Is there a gap in a qutrit chain with the moves 02 ↔ 21 and 12 ↔ 20?

Each site of an infinite chain has the states |0⟩, |1⟩, |2⟩, and H = Σhᵢ, where hᵢ acts on 2 consecutive sites as P₁ + P₂ + P₃, with orthogonal projectors on
P₁: |02⟩ − |21⟩
P₂: |12⟩ − |20⟩
P₃: |01⟩
Bound Δ, the infimum of the positive spectrum over all finite defects and domain walls between zero-energy states.

Lower bounds on the levels εₘ are rounded down.

The moves conserve the count N(2). Up to period 3, the repeating patterns on which no term acts are 0, 1 and 2.

On 3 sites, h₁+h₂ splits the strings on which it acts into connected classes:
001 (and 3 more with this spectrum): 1
002 021 211 (and 3 more with this spectrum): [[1,−1,0], [−1,2,−1], [0,−1,1]]/2, eigenvalues 0, 1/2, 3/2
012 020 210 (and 1 more with this spectrum): [[3,−1,0], [−1,2,−1], [0,−1,1]]/2, characteristic polynomial (x − 1)(4x² − 8x + 1), eigenvalues (2 − √3)/2, 1, (2 + √3)/2

Lower bounds. Let εₘ be the least nonzero level of m consecutive terms with open ends. Terms more than 1 apart commute, so their products are ≥ 0, and ‖h‖ ≤ 1. Squaring the block and adding its translates, as Knabe did, then gives Δ ≥ (mεₘ − 1)/(m − 1), which no length below makes positive. A semidefinite program also looks for a γ for which H² − γH splits into positive m-term pieces and positive distant products, so Δ ≥ γ.
m | largest matrix | εₘ ≥ | in the class of | unknowns in the program | γ | seconds
2 | 3 | 0.1339 | 012 | 3 | fails (≈ −0.73) | 0.01
3 | 6 | 0.0761 | 0012 | 28 | fails (≈ −0.084) | 0.02
4 | 10 | 0.0489 | 00012 | 167 | fails (≈ −0.018) | 0.06
5 | 20 | 0.0340 | 000012 | – | not run | 0.05
6 | 35 | 0.0250 | 0000012 | – | not run | 0.1
7 | 70 | 0.0192 | 00000012 | – | not run | 0.3

Upper bounds. H maps a finite defect in such patterns only to other shapes and positions of it, and any positive level among these is at least Δ (z is the Bloch phase per step, tried at ±1). A search of hundreds of defects for low levels gave these examples:
- …000 111… cannot move. On it H = 1.
- …000 2 111… only hops, in steps of 1. On it 2H = 2 − z − z⁻¹. Its rank is 0 at z = 1 but 1 at z = −1. So a band rises continuously from zero, as about 0.50 times the squared change in wave number.

Hence Δ = 0, and no block of any length could give a positive bound.